Delsarte–Yudin and Cohn–Woo three-point bounds for 43 particles on the sphere S⁶ with the Coulomb repulsion 1/r

N = 43 classical particles lie on the unit sphere in ℝ⁷, and r is the chord between two. The energy E sums 1/r over all 903 pairs, and E₀ is its minimum.

Bounds are rounded outwards (lower ones down, upper ones up). The percentages that pairs and triples leave or close come from the printed bounds, and shares of the slack are rounded so that they add up.

With t = x·y = 1 − r²/2, a pair has f(t) = 1/(2 − 2t)^(1/2). The zonal polynomials of S⁶ are P₁ = t, P₂ = (7t² − 1)/6, P₃ = (3t³ − t)/2, P₄ = (33t⁴ − 18t² + 1)/16, P₅ = (143t⁵ − 110t³ + 15t)/48, … By the addition theorem, each structure factor S_k = 1 + (2/43) Σ_pairs P_k(t) is a sum of squares. For h = Σ c_k P_k,
E = 924.5 c₀ − 21.5 h(1) + Σ_pairs (f − h) + 21.5 Σ_(k≥1) c_k S_k,
so E₀ ≥ 924.5 c₀ − 21.5 h(1) if h ≤ f and c₁, c₂, … ≥ 0.

Where should h touch f? The uniform moments are ⟨t^j⟩ = 0, 1/7, 0, 1/21, 0, … If S₁ to S_m vanished, a particle's 42 partners would have Σ t^j = 43⟨t^j⟩ − 1 = −1, 36/7, −1, 22/21, −1, … up to j = m. Rule m, the Gauss or Radau quadrature for these sums, puts w partners at each root t of a polynomial. As f's derivatives are nonnegative, its Hermite interpolant there is an h ≤ f. Each has c_k ≥ 0, and proves E₀ ≥ 21.5 Σ w f. The last column is the rule's own 1 + Σ w P_(m+1)(t), which no real configuration can make negative. All entries are calculated from the unrounded t and w.
m | polynomial | t (w) | f(t) | lower bound | S_(m+1)
1 | 42t + 1 | −0.024 (42) | 0.6988 | 631.0 | −6.0
2 | (t + 1)(287t − 29) | −1 (4.76), 0.101 (37.24) | 0.5000, 0.7458 | 648.2 | −5.6
3 | 245t² + 42t − 29 | −0.440 (17.33), 0.269 (24.67) | 0.5892, 0.8270 | 658.13 | −0.55
4 | (t + 1)(261t² + 26t − 29) | −1 (0.48), −0.387 (18.47), 0.287 (23.05) | 0.5000, 0.6004, 0.8375 | 658.692 | 1.2
At m = 5, 24t³ + 63t² + 6t − 7 has a root outside (−1, 1). Rule 4 has S₆ = 2.8, S₇ = −0.0089, S₈ = 0.77, S₉ = 0.78, S₁₀ = 1.7. Imposing S_k ≥ 0 up to k = 18 gives 658.692.

For an explicit h of degree 4, round the nodes to −1, −0.4, −0.4, 0.3, 0.3 (doubled where h is tangent). Calculated unrounded and shown to 6 decimals, f's divided differences are
order 0: 0.5, 0.597614, 0.597614, 0.845154, 0.845154
order 1: 0.162691, 0.213434, 0.353629, 0.603682
order 2: 0.084572, 0.200278, 0.357219
order 3: 0.089005, 0.224201
order 4: 0.103997
h = 0.5 + 0.162691(t + 1) + 0.084572(t + 1)(t + 0.4) + 0.089005(t + 1)(t + 0.4)² + 0.103997(t + 1)(t + 0.4)²(t − 0.3)
= 0.705768 + 0.353224t + 0.288459t² + 0.245t³ + 0.103997t⁴
= 0.751929 + 0.434891 P₁ + 0.295873 P₂ + 0.163333 P₃ + 0.050423 P₄.
Here f − h = (t + 1)(t + 0.4)²(t − 0.3)² f⁽⁵⁾(ξ)/120 ≥ 0, h(1) = 1.696449 and E₀ ≥ 658.68.

Could real particles follow rule 4? Call its shells A, B, C. The polynomials ℓ_a = Σ ℓ_ak P_k that are 1 on shell a and 0 on the others are 0.0402 + 0.1262 P₁ + 1.086 P₂, 0.3493 − 1.7246 P₁ − 2.0739 P₂, 0.6105 + 1.5983 P₁ + 0.9879 P₂. Sums of their products would be uniform averages, so a pair in shell c, at t, would carry 43 Σ ℓ_ak ℓ_bk P_k(t)/n_k − ℓ_a(1)δ_bc − ℓ_b(1)δ_ac triangles with the other sides a and b, where n_k = 1, 7, 27 counts harmonics. The table uses the unrounded t and ℓ, and takes each triangle on one of its sides.
ab on c | Gram determinant | count
AA on A | −4 | −0.655
AB on A | −1.923 | 1.803
AC on A | −0.508 | −1.671
BB on A | −0.599 | −6.173
BC on A | −0.01 | 22.839
CC on A | −0.33 | 1.887
BB on B | 0.435 | 5.132
BC on B | 0.704 | 12.497
CC on B | 0.622 | 9.967
CC on C | 0.8 | 14.03
The count is negative for AA on A, AC on A and BB on A. The count is positive, although a negative determinant forbids the triangle, for AB on A, BC on A and CC on A.

For three distinct particles x, y, z let u = x·y, v = x·z, p = y·z − uv and q = (1 − u²)(1 − v²). The zonal polynomials of the azimuths about x become Q₀ = 1, Q₁ = p, Q₂ = (6p² − q)/5, Q₃ = (8p³ − 3pq)/5, Q₄ = (80p⁴ − 48p²q + 3q²)/35, Q₅ = (24p⁵ − 20p³q + 3pq²)/7, … Averaged over triples, M_k[i, j] = 41⟨u^i v^j Q_k⟩ + ⟨u^(i+j) (1 − u²)^k⟩ is positive semidefinite, by the same addition theorem, and the Gram determinant requires q ≥ p². A semidefinite program adds this up to total degree D, and interval arithmetic verifies its bound.
D | moments | nearest shells t (w) with w > 0.06, uncertified | lower bound | seconds
8 | 40 | −1 (0.2), −0.88 (0.6), −0.38 (18.3), 0.29 (22.9), 0.54 (0.1) | 658.763 | 0.3
10 | 66 | −1 (0.1), −0.83 (0.8), −0.39 (16.3), −0.18 (2.3), 0.29 (22.4) | 658.828 | 0.5
12 | 101 | …, −0.84 (0.2), −0.56 (4.6), −0.32 (14.5), 0.13 (1.5), 0.3 (21) | 658.863 | 2.2
14 | 146 | …, −0.6 (2.8), −0.36 (14.6), −0.11 (1.9), 0.18 (3.4), 0.31 (18.9) | 658.887 | 6.0
16 | 203 | …, −0.41 (5.4), −0.3 (10.6), 0.08 (1), 0.26 (10.5), 0.33 (11.2) | 658.892 | 20

The best of 1000 numerical descents has, numerically, 12 kinds of site, with t from −0.824 to 0.456. Its verified energy gives 658.892 ≤ E₀ ≤ 659.159. Random positions average 688.00, so the correlation energy (the amount that the upper bound saves) is 28.84. Pairs alone leave 1.6% of the correlation energy. Triples close 15.2% of that at D = 8, 29.1% at D = 10, 36.6% at D = 12, 41.8% at D = 14 and 42.8% at D = 16, leaving 0.93%.

At D = 10 the gain over pairs (uncertified) falls to 85% without M₀, 18% without M₁, 42% without M₂ and 31% without M₃. It stays above 95% without any one of q ≥ p², M₄ and M₅. At D = 16, S₁ to S₈ are 0, 0.00033, 0, 0.041, 1.4, 2.2, 0.48, 0.68 in the relaxed optimum (where 0 means under 10⁻⁴) and 1.1×10⁻⁷, 0.00093, 0.0073, 0.065, 1.7, 1.7, 0.81, 0.65 in the trial. On the trial, the certificate's slack comes from penalized triangles (34%), M₃ (29%), M₂ (19%), M₄ (8%) and smaller terms (10%). No pair's slack can exceed the gap, so interval bounds on it show that a ground state has every r ≥ 0.3.